Hydrogen in a lens-shaped cavity and an electric field

Hard paraboloids keep an electron to r + z < 2 and r − z < 12, with H = −½∇² − 1/r + 0.05z, in atomic units. Enclose E, the lowest level with L_z = 2, in the 3D continuum.

Bounds are rounded outwards (lower ones down, upper ones up), as are the least and greatest ratios before they are added. Gaps come from the printed numbers.

The cavity runs from z = −6 to 1, so the free atom gives E ≥ −1/18 − 0.3.

With ξ = r + z, η = r − z and ψ = (x + iy)² f(ξ)g(η), r(H − ε)ψ/ψ = α(ξ) + β(η) − 1, where
  αf = −ξf″ − 3f′ + (0.0125ξ² − ½εξ)f,
  βg = −ηg″ − 3g′ + (−0.0125η² − ½εη)g.
For positive f and g that vanish at the wall, min α + min β ≥ 1 proves E ≥ ε, and max α + max β ≤ 1 proves E ≤ ε, since (H − ε)ψ/ψ then has one sign (Barta). Put ξ = 2t in f and η = 12t in g, with derivatives in t from now on. When a quotient's numerator and denominator are expanded in t^j(1 − t)^(n − j), it is a weighted mean of the ratios of their coefficients.

At ε = 0.5:
  αf = −½t f″ − 1.5f′ − (½t − 0.05t²)f, and a finite α needs f″(1) = −3f′(1),
  f = (1 − t)(7 − 8t + 4t² − t³) = 7 − 15t + 12t² − 5t³ + t⁴,
  α = (22.5 − 29t + 16.35t² − 2.4t³ + 0.7t⁴ − 0.05t⁵)/(7 − 8t + 4t² − t³),
  with ratios 22.5/7 ≈ 3.2143, 83.5/27 ≈ 3.0926, 125.35/42 ≈ 2.9845, 97.65/33 ≈ 2.9591, 41.45/13 ≈ 3.1885, 8.1/2 ≈ 4.0500.
  6βg = −0.5t g″ − 1.5g′ − (18t + 10.8t²)g, and a finite β needs g″(1) = −3g′(1),
  g = (1 − t)(1 + 7t + 14t² + 23t³ − 56t⁴ + 21t⁵) = 1 + 6t + 7t² + 9t³ − 79t⁴ + 77t⁵ − 21t⁶,
  β = (−9 − 55t − 241.3t² + 515.9t³ − 1069.2t⁴ + 759.6t⁵ + 226.8t⁶ − 226.8t⁷)/[6(1 + 7t + 14t² + 23t³ − 56t⁴ + 21t⁵)],
  with ratios −9/6 ≈ −1.5000, −118/84 ≈ −1.4048, −760.3/462 ≈ −1.6457, −1830.6/1398 ≈ −1.3094, −2833.6/2106 ≈ −1.3455, −2779.6/1542 ≈ −1.8026, −997.5/510 ≈ −1.9559, −99/60 ≈ −1.6500.
Since 2.959 − 1.956 > 1, E ≥ 0.5.

At ε = 0.7:
  αf = −½t f″ − 1.5f′ − (0.7t − 0.05t²)f,
  f = (1 − t)(7 − 7t + 2t²) = 7 − 14t + 9t² − 2t³,
  α = (21 − 19.9t + 5.25t² − 1.75t³ + 0.1t⁴)/(7 − 7t + 2t²),
  with ratios 21/7 ≈ 3.000, 64.1/21 ≈ 3.052, 71.55/23 ≈ 3.111, 33.05/11 ≈ 3.005, 4.7/2 ≈ 2.350.
  12βg = −t g″ − 3g′ − (50.4t + 21.6t²)g,
  g = (1 − t)(1 + 10t + 36t² + 51t³ + 35t⁴ − 198t⁵ + 95t⁶) = 1 + 9t + 26t² + 15t³ − 16t⁴ − 233t⁵ + 293t⁶ − 95t⁷,
  β = (−27 − 285.4t − 985.6t² − 2106.4t³ + 4731t⁴ − 8850.6t⁵ + 9223.2t⁶ − 511.2t⁷ − 2052t⁸)/[12(1 + 10t + 36t² + 51t³ + 35t⁴ − 198t⁵ + 95t⁶)],
  with ratios −27/12 ≈ −2.250, −501.4/216 ≈ −2.321, −3739.4/1608 ≈ −2.325, −15525.4/6396 ≈ −2.427, −32464/15000 ≈ −2.164, −42203.6/18936 ≈ −2.229, −31540/11988 ≈ −2.631, −8352/3420 ≈ −2.442, −864/360 ≈ −2.400.
Since 3.12 − 2.16 < 1, E ≤ 0.7.

Polynomials fitted to flatten α and β do better, and are checked exactly. Numerical solutions guide the fits and each ε. The ranges are taken at ε ≈ E, and gaps are relative to the rise 0.666 above the free level. Degrees 2 and 3 gave no enclosure.
degree | range of α | range of β | lower | upper | relative gap | seconds
4 | 0.0049 | 0.62 | 0.55 | 0.75 | 0.30 | 0.1
6 | 5.8e-5 | 0.20 | 0.585 | 0.638 | 0.080 | 0.1
8 | 1.4e-7 | 0.017 | 0.6087 | 0.6130 | 0.0065 | 0.1
11 | 5.1e-12 | 1.3e-4 | 0.610756 | 0.610789 | 5.0e-5 | 0.1
15 | 7.4e-15 | 7.0e-8 | 0.610772465 | 0.610772482 | 2.6e-8 | 0.1
α and β approach the separation constants 3.055 and −2.055 (uncertified).

Varying the coefficient of z:
coefficient of z | lower | upper
−0.05 | 0.958588 | 0.958589
0 | 0.787806 | 0.787807
0.05 | 0.610772 | 0.610773
0.1 | 0.428269 | 0.428270
E is concave in that coefficient, so at 0.05 the chords give −3.66 ≤ ⟨z⟩ ≤ −3.54.